The double occupancy of H in the methyl anion from energy bounds alone

The methyl anion, CH₃⁻, has three equal bonds from C, spaced evenly about the z axis at the polar angle ∠HCz, one of them in the yz plane. It has C–H = 1.14 Å and ∠HCz = 62°. Ĥ is the Coulomb Hamiltonian of 8 electrons (2 more are frozen) in 7 orbitals: 2a₁² 1e⁴ 3a₁² of Hartree–Fock (RHF) in aug-cc-pVDZ, and the 3 virtual combinations closest to the STO-3G space. Its rounded integrals define a finite-basis problem, not the continuum one. Energies are in mEh, with totals counted from E(RHF) = −39.508 Eh. The Fock levels are 2a₁ −615 (54% on C), 1e −234 (54% on H), 3a₁ −46 (94% on C), 2e 873 (54% on C) and 4a₁ 942 (52% on C). Percentages are uncertified weights of orbitals on sets of like atoms and, below, of vectors in excitations i → a of the RHF determinant (only the largest are listed).

ψ is the lowest of 260 ¹A′ states (in Cs), and A is the double occupancy of H, n↑n↓ in its atomic 1s orbital, averaged over the 3 such atoms. Operators are projected on these states. Atomic orbitals are the valence STO-3G functions, projected on the active orbitals and Löwdin-orthogonalized. Enclose ⟨A⟩ in ψ from the concavity of the lowest energy of Ĥ + λA, using a sharp floor under the second level and these trial states, found anew at each λ in fixed orbitals: Ritz vectors in the Hartree–Fock determinant's Krylov spaces. Bounds are rounded outwards. Widths are taken from the printed bounds; other table entries, intermediate steps and diagnostics use unrounded values.

As exceptions, the worked example's bounds on ⟨A⟩, its δ, each λ* and ratios quoted in the text come from the printed numbers. The Ritz bound U is rounded up, and Temple's L down.

The RHF value is 0.284. A's spectrum lies between A₋ = 0 and A₊ = 1. With ψ as a trial state, the lowest ¹A′ level of Ĥ + λ(A − 0.28) obeys E₀(λ) ≤ E₀(0) + λ(⟨A⟩ − 0.28). So ⟨A⟩ is enclosed by a Ritz bound U ≥ E₀(0) and Temple's L = E − σ²/(β − E) ≤ E₀(±λ), where E and σ are a trial state's mean energy and spread. β is the second level (at λ = 0, 93% 3a₁ → 2e) rounded down, and is proved by an untimed Cholesky factorization after lifting the lowest state. λ is in mEh.

Krylov 4 (4 functions) has U = −55.761. At λ = 100, L = −60.6191 − 14.129²/(503 + 60.6191) ≈ −60.974, so ⟨A⟩ ≥ 0.28 + (−60.974 + 55.761)/100 ≈ 0.227. At λ = −100, L = −51.8375 − 12.705²/(499 + 51.8375) ≈ −52.131, so ⟨A⟩ ≤ 0.28 + (−55.761 + 52.131)/100 ≈ 0.244.
λ | E | σ | β | L | ⟨A⟩
−500 | −46.187 | 19.1 | 475 | −46.886 | ≤ 0.263
−200 | −48.882 | 13.0 | 495 | −49.195 | ≤ 0.248
−100 | −51.838 | 12.7 | 499 | −52.131 | ≤ 0.244
−50 | −53.680 | 12.8 | 500 | −53.979 | ≤ 0.245
−20 | −54.901 | 13.0 | 501 | −55.205 | ≤ 0.253
0 | −55.761 | 13.1 | 501 | −56.072 | –
20 | −56.659 | 13.3 | 502 | −56.977 | ≥ 0.219
50 | −58.075 | 13.6 | 502 | −58.405 | ≥ 0.227
100 | −60.619 | 14.1 | 503 | −60.974 | ≥ 0.227
200 | −66.378 | 15.4 | 503 | −66.797 | ≥ 0.224
500 | −88.723 | 20.1 | 497 | −89.416 | ≥ 0.212

Summed over excited states, the uncertified curvature −E₀″(0) is χ = 2×0.128²/879 (85% 1e → 2e) + 2×0.0591²/1154 (40% 3a₁² → 2e²) + 2×0.123²/1186 (60% 2a₁ → 4a₁) + 2×0.0702²/1465 (32% 1e² → 2e 4a₁) + … ≈ 9.44×10⁻⁵. If the uncertainty δ = U − L(0) = 0.311 and χ stayed constant, ±λ would give a width of 2δ/λ + χλ, which is least, 0.015, at λ* = √(0.622/(9.44×10⁻⁵)) ≈ 81. Of the actual 0.017, rounding aside, about 60% comes from curvature, 32% from the errors of L and the rest from the error of U.

For each trial space, trying round λ in a range set by λ*, the excitation gap and A's spread, and with the width in units of 0.0481, the distance from RHF's 0.2840 to the uncertified true 0.2359:
trial | dimension | ms each | δ | λ* | best λ tried | lower | upper | width
RHF | 1 | <0.1 | 190 | 2000 | ±1000 | A₋ | 0.50 | 10
Krylov 2 | 2 | 0.2 | 15 | 560 | ±500 | 0.16 | 0.30 | 2.9
Krylov 4 | 4 | 0.5 | 0.31 | 81 | ±100 | 0.227 | 0.244 | 0.35
Krylov 6 | 6 | 0.6 | 0.0087 | 14 | ±10 | 0.2345 | 0.2373 | 0.058
Krylov 8 | 8 | 0.7 | 0.00091 | 4.4 | ±5 | 0.23552 | 0.23636 | 0.017

From Krylov 4 to Krylov 8, δ shrinks 340-fold and the width 20-fold. The RHF value, 0.283977, is first excluded by Krylov 4, and Krylov 8 proves that correlation in this space lowers ⟨A⟩ by 0.04761 to 0.04846.

Varying C–H, with new orbitals but λ kept near its best value above, Krylov 8 gives:
C–H | RHF value | β − U | δ | λ | lower | upper
1.00 Å | 0.256 | 681 | 0.00031 | ±2 | 0.21772 | 0.21819
1.14 Å | 0.284 | 557 | 0.00091 | ±5 | 0.23552 | 0.23636
1.30 Å | 0.316 | 450 | 0.0028 | ±5 | 0.2542 | 0.2560
1.50 Å | 0.357 | 336 | 0.011 | ±10 | 0.2754 | 0.2791
1.80 Å | 0.412 | 235 | 0.042 | ±20 | 0.2975 | 0.3060

So ⟨A⟩ rises at each step from 1.00 Å to 1.80 Å.